3-state Potts model on the ruby lattice, with J₁, J₂, J₄ and J₅

The infinite ruby lattice has sites (−1,−1), (2,−1), (1,1), (3,1), (−1,2), (1,3), repeated with periods (5,0) and (0,5), with metric R² = x² + xy + y². Each site has one of 3 colours s, and H = Σ J δ(sᵢ, sⱼ), counting each pair once, with couplings labelled by symmetry class.

class | R² | example | pairs per site
1 | 3 | (2,−1) to (1,1) | 1
2 | 4 | (1,1) to (3,1) | 1
4 | 9 | (−2,1) to (1,1) | 1
5 | 12 | (−1,−1) to (1,1) | 1/2

Bound the ground-state energy per site, E₀, for (J₁, J₂, J₄, J₅) = (−4, −2, 1, 2), (12, −7, 7, 13), (6, 2, 3, 4) and (4, −1, 1, −1).

With spatial averages P = ⟨δ(sᵢ, sⱼ)⟩, the energy per site is E = J₁P₁ + J₂P₂ + J₄P₄ + (1/2)J₅P₅. An inequality that holds in every state of a small cluster can be averaged over all the cluster's symmetry images. That makes it a linear constraint on these moments in any configuration, periodic or not. Below, a, b, c, … are the values on a cluster's sites, in order, and brackets give the classes of their pairs. Each step adds a constraint that the last optimum violates, and minimizes E again. The steps were picked from a wider search, with the final certificate known.

For (−4, −2, 1, 2), E = −4P₁ − 2P₂ + P₄ + P₅. Term by term, E ≥ −6 at the moments (P₁, P₂, P₄, P₅) = (1, 1, 0, 0).
On the triangle a (−2,1), b (1,1), c (−1,2) [ac, bc in class 1; ab in 4], weights 1, 1, −1 give ⟨Σ N²⟩ = 3 − 4P₁ + 2P₄ ≥ 1, or L₁ = 1 − 2P₁ + P₄ ≥ 0. Here N is the total weight of the sites of one colour, and 3 integers with a given sum have the least Σ N² when as equal as possible. It was −1 at the last optimum; now linear programming gives E ≥ −5 at (1, 1, 1, 0).
On the right triangle a (2,−1), b (−2,1), c (1,1) [ac in 1; bc in 4; ab in 5], weights 1, 1, −1 give ⟨Σ N²⟩ = 3 − 2P₁ − 2P₄ + 2P₅ ≥ 1, or L₂ = 1 − P₁ − P₄ + P₅ ≥ 0. It was −1; now E ≥ −13/3 at (2/3, 1, 1/3, 0).
The certificate is E + 13/3 = (5/3)L₁ + (2/3)L₂ + 2(1 − P₂) + (1/3)P₅, in which no term is negative. From above, a search of periodic cells suggests colour 1 where y ≡ 1, 2, 3, 4 mod 10; otherwise colour 2 (12-site cell). Per cell 8 of 12, 12 of 12, 4 of 12 and 0 of 6 pairs are alike, which matches the optimum, so E₀ = −13/3.
Relative to the ordering energy (a uniformly random configuration’s energy minus this one’s), −4/3 + 13/3 = 3, the gap went 56%, 22%, 0, and dropping one constraint reopens it to 56% (L₁) or 22% (L₂). For general couplings the multipliers are (J₄ − J₁)/3 on L₁, (−J₁ − 2J₄)/3 on L₂, −J₂ on (1 − P₂) and (2J₁ + 4J₄ + 3J₅)/6 on P₅. Varying J₄ alone, the proof holds for 1/2 ≤ J₄ ≤ 2. Below 1/2 the structure is beaten by colour 1 everywhere, with moments (1, 1, 1, 1).

For (12, −7, 7, 13), E = 12P₁ − 7P₂ + 7P₄ + (13/2)P₅. With L₁ and L₂, E ≥ −7 at (0, 1, 0, 0).
On a (2,−1), b (−2,1), c (1,1), d (−1,2) [ac, bd, cd in 1; ad, bc in 4; ab in 5], unit weights give ⟨Σ N²⟩ = 4 + 6P₁ + 4P₄ + 2P₅ ≥ 4+1+1, or L₃ = −1 + 3P₁ + 2P₄ + P₅ ≥ 0. It was −1; now E ≥ −7/2 at (0, 1, 1/2, 0).
On a (1,−2), b (2,−1), c (−2,1), d (1,1), e (−1,2), with [ab] for δ(a, b), add these lines, whose means follow the arrows:
  2([ab] + [bd] + [ce] + [de]) → 8P₁
  2[be] + [ac] + [ad] + [cd] → 5P₄
  2([ae] + [bc]) → 4P₅
Over 3⁵ states the least sum is 3, so L₄ = −3 + 8P₁ + 5P₄ + 4P₅ ≥ 0. It was −1/2; now E ≥ −14/5 at (0, 1, 3/5, 0).
On the regular hexagon a (1,−2), b (−1,−1), c (2,−1), d (−2,1), e (1,1), f (−1,2), add:
  2([ab] + [ac] + [bd] + [ce] + [df] + [ef]) → 12P₁
  [ad] + [ae] + [bc] + [bf] + [cf] + [de] → 6P₄
  2([af] + [be] + [cd]) → 6P₅
Over 3⁶ states the least sum is 4, so L₅ = −2 + 6P₁ + 3P₄ + 3P₅ ≥ 0. It was −1/5; now E ≥ −8/3 at (1/6, 1, 1/3, 0).
The certificate is E + 8/3 = L₄ + (2/3)L₅ + 7(1 − P₂) + (1/2)P₅. Take colour 1 at (2,−26), (4,−18), (2,−16), (4,−16), (4,−13), (2,−11), (4,−11), (4,−3), (2,−1), (4,−1), (−24,1), (−22,1), (−12,1), (−7,1), (1,1), (3,1), (−26,2), (−24,3), (1,3), (−26,4), (1,11), (1,13), (1,16), (1,18); colour 2 at (4,−23), (2,−21), (4,−21), (1,−17), (1,−7), (1,−2), (−2,1), (6,1), (8,1), (11,1), (13,1), (21,1), (23,1), (−21,2), (−16,2), (−6,2), (−23,4), (−21,4), (−18,4), (−16,4), (−8,4), (−6,4), (1,6), (1,8); otherwise colour 3, with periods (5,5), (30,−30) (72-site cell). Per cell 12 of 72, 72 of 72, 24 of 72 and 0 of 36 pairs are alike, which matches the optimum, so E₀ = −8/3.
Relative to the ordering energy, 37/6 + 8/3 = 53/6, the gap went 49%, 9.4%, 1.5%, 0, and dropping one constraint reopens it to 3.8% (L₄) or 1.5% (L₅). For general couplings the multipliers are (2J₄ − J₁)/2 on L₄, (5J₁ − 8J₄)/6 on L₅, −J₂ on (1 − P₂) and (J₅ − J₁)/2 on P₅. Varying J₅ alone, the proof holds for J₅ ≥ 12. Below 12 the structure is beaten by colour 1 where y ≡ 1, 3, 7, 9 mod 15; colour 2 for 2, 4, 11, 13; otherwise colour 3 (18-site cell), with moments (0, 1, 1/3, 1/3).

For (6, 2, 3, 4), E = 6P₁ + 2P₂ + 3P₄ + 2P₅. With L₁ to L₅, E ≥ 5/3 at (0, 0, 1/3, 1/3).
The certificate is E − 5/3 = (2/3)L₃ + (1/3)L₄ + (4/3)P₁ + 2P₂. Take colour 1 at (1,−9), (−1,−6), (−1,−3), (1,−2), (1,1), (2,4), (3,6), (2,9), (−1,12), (1,13); colour 2 at (2,−11), (3,−9), (2,−6), (3,−4), (−1,−1), (−1,2), (1,3), (1,6), (−1,9), (1,11); otherwise colour 3, with periods (5,0), (−10,25) (30-site cell). Per cell 0 of 30, 0 of 30, 10 of 30 and 5 of 15 pairs are alike, which matches the optimum, so E₀ = 5/3.
Relative to the ordering energy, 13/3 − 5/3 = 8/3, dropping one constraint reopens the gap to 6.3% (L₃). Dropping just L₄ costs nothing. As P₄ = 1/3 + (4/3)L₃ − (1/3)L₄ − (4/3)P₁, any configuration within ε of E₀ has 1/3 − ε ≤ P₄ ≤ 1/3 + 2ε.

For (4, −1, 1, −1), E = 4P₁ − P₂ + P₄ − (1/2)P₅. With L₁ to L₅, E ≥ −3/2 at (0, 1, 0, 1).
On (1,−2), (1,1), (3,1) [bc in 2; ab in 4; ac in a further class 7, with R² = 19], weights 1, 1, −1 give ⟨Σ N²⟩ = 3 − 2P₂ + 2P₄ − 2P₇ ≥ 1, or 1 − P₂ + P₄ − P₇ ≥ 0. On (3,−4), (1,1), (3,1) [bc in 2; ab in 7; ac in a further class 8′, with R² = 25], weights 1, 1, −1 give ⟨Σ N²⟩ = 3 − 2P₂ + 2P₇ − 2P₈′ ≥ 1, or 1 − P₂ + P₇ − P₈′ ≥ 0. On a (2,−1), b (4,−1), c (1,1), d (3,1), e (−1,2), f (4,2), g (1,3) [ac, bd, ce, df in 1; ab, cd, cg, dg in 2; ad, bc, eg, fg in a further class 3, with R² = 7; ae, bf in 4; ag, bg, cf, de in a further class 6, with R² = 13; af, be in 7; ef in 8′], weights 1, 1, 1, 1, 1, 1, −1 give ⟨Σ N²⟩ = 7 + 8P₁ + 4P₄ + 4P₇ + 2P₈′ ≥ 4+4+1, or −1 + 4P₁ + 2P₄ + 2P₇ + P₈′ ≥ 0. Adding these three with weights 3, 1 and 1 cancels P₇ and P₈′ and leaves L₆ = 3 + 4P₁ − 4P₂ + 5P₄ ≥ 0. It was −1; now E ≥ −13/10 at (0, 1, 1/5, 1).
On the sites of L₂, weights 1, −1, 1 give ⟨Σ N²⟩ = 3 + 2P₁ − 2P₄ − 2P₅ ≥ 1, or L₇ = 1 + P₁ − P₄ − P₅ ≥ 0. It was −1/5; now E ≥ −5/4 at (0, 3/4, 0, 1).
The certificate is E + 5/4 = (1/4)L₆ + (1/4)L₇ + (11/4)P₁ + (1/4)(1 − P₅). Take colour 1 at (−1,−3), (4,−3), (−3,−1), (−1,−1), (1,1), (3,1), (1,3), (6,3); colour 2 at (1,−2), (4,−1), (6,1), (−1,2), (−3,4), (−1,4), (1,6), (3,6); otherwise colour 3, with periods (10,0), (0,10) (24-site cell). Per cell 0 of 24, 18 of 24, 0 of 24 and 12 of 12 pairs are alike, which matches the optimum, so E₀ = −5/4.
Relative to the ordering energy, 7/6 + 5/4 = 29/12, the gap went 10%, 2.1%, 0, and dropping one constraint reopens it to 10% (L₆) or 2.1% (L₇). The simpler choice of colour 1 where y ≡ 1, 3, 7, 9 mod 15; colour 2 for 2, 4, 11, 13; otherwise colour 3 (18-site cell) has moments (0, 1, 1/3, 1/3), so the certificate's nonzero terms are L₆ = 2/3, L₇ = 1/3 and 1 − P₅ = 2/3, and it lies (1/4)·(2/3) + (1/4)·(1/3) + (1/4)·(2/3) = 5/12 above the lower bound.

The searches whose results were kept took 0.2 s.